Three-photon Rabi model with a Kerr term: second level of a sector

A doublet (σz = ±1, σ₊ = σ₋† = |↑⟩⟨↓|) couples to an untruncated oscillator a. In units of a's quantum,
H = a†a + σz + 0.5a†²a² + 0.2(a³ + a†³)(σ₊ + σ₋).
Enclose the second-lowest eigenvalue E among the states that H connects to |0,↓⟩ (no quanta).

Bounds, which may include a small safety margin, are rounded outwards (lower ones down, upper ones up). Gaps and percentage errors come from the printed numbers.

a³σ₊ annihilates |0,↓⟩, and a†³σ₊ and a†³σ₋ alternately generate |0,↓⟩, |3,↑⟩, |6,↓⟩, |9,↑⟩, |12,↓⟩, …. In this chain d(n) = ⟨n|H|n⟩ and β(n) = ⟨n−1|H|n⟩², counting sites from 0.
|6j,↓⟩: d(2j) = 6j − 1 + 0.5(6j)(6j−1) = 18j² + 3j − 1, β(2j) = 0.04(6j)(6j−1)(6j−2).
|6j+3,↑⟩: d(2j+1) = (6j+3) + 1 + 0.5(6j+3)(6j+2) = 18j² + 21j + 7, β(2j+1) = 0.04(6j+3)(6j+2)(6j+1).
Thus d = −1, 7, 20, 46, 77, 121, 170, 232, … and β = 0, 0.24, 4.8, 20.16, 52.8, 109.2, 195.84, 319.2, ….

For any weight q > 0, a link can lower the energy by at most qψ(n)² + (β/q)ψ(n−1)², by a completed square. So H ≥ diag R, with R(n) = d(n) − q(n) − β(n+1)/q(n+1) and q(0) = 0. For the tail, q(2j) = 0.4(6j)(6j−1) and q(2j+1) = 0.4(6j+3)(6j+2) give
R(2j) = 18j² + 3j − 1 − 0.4(6j)(6j−1) − 0.1(6j+1) = 3.6j² + 4.8j − 1.1,
R(2j+1) = 18j² + 21j + 7 − 0.4(6j+3)(6j+2) − 0.1(6j+4) = 3.6j² + 8.4j + 4.2.
Beyond site 4, R(n) ≥ R(5) = 35.4 ≥ x = 6.656, so there the pivots of H − x, eliminated inwards by p(n) = d(n) − x − β(n+1)/p(n+1), are at least q(n). From q(5) = 84, rounding down:
p(4): 70.344 − 109.2/84 → 69.044
p(3): 39.344 − 52.8/69.044 → 38.579
p(2): 13.344 − 20.16/38.579 → 12.821
p(1): 0.344 − 4.8/12.821 → −0.031
p(0): −7.656 + 0.24/0.031 → 0.085
With one negative pivot, Sylvester's law of inertia allows at most one level below x, so E ≥ 6.656.

Cutting the chain after site 4 can only raise each level (Ritz). At x = 6.658, rounding up:
p(4): 70.342 → 70.342
p(3): 39.342 − 52.8/70.342 → 38.592
p(2): 13.342 − 20.16/38.592 → 12.82
p(1): 0.342 − 4.8/12.82 → −0.032
p(0): −7.658 + 0.24/0.032 → −0.158
Two are negative, so E < 6.658.

Likewise, with more digits and enough sites to converge, for levels 1 to 3:
level | uncoupled | lower | upper
1 | −1 | −1.0308 | −1.0307
2 | 7 | 6.6569 | 6.6570
3 | 20 | 19.5901 | 19.5902
Levels 1 and 2 stay at least 7.68 apart.

Levels 1 to 3 have the mean spacing D ≈ 10.3. Each row is a separate certificate, whose pivots keep more digits than the worked ones.
last site kept | lower (pivots) | upper (chain cut there) | gap/D | time
1 | 6.63 | 7.03 | 0.039 | 5 ms
2 | 6.651 | 6.672 | 0.0020 | 5 ms
3 | 6.65685 | 6.65724 | 3.8e-5 | 5 ms
4 | 6.6569432 | 6.6569487 | 5.3e-7 | 6 ms
5 | 6.656944639 | 6.656944697 | 5.6e-9 | 6 ms

The uncertified eigenvector's largest weights are 96.7% on |3,↑⟩ and 2.8% on |6,↓⟩, with ⟨a†a⟩ ≈ 3.08 and ⟨σz⟩ ≈ 0.936. Second-order perturbation theory about site 1 gives 7 + 0.24/8 − 4.8/13 ≈ 6.6608, which is too high by 0.037% of D.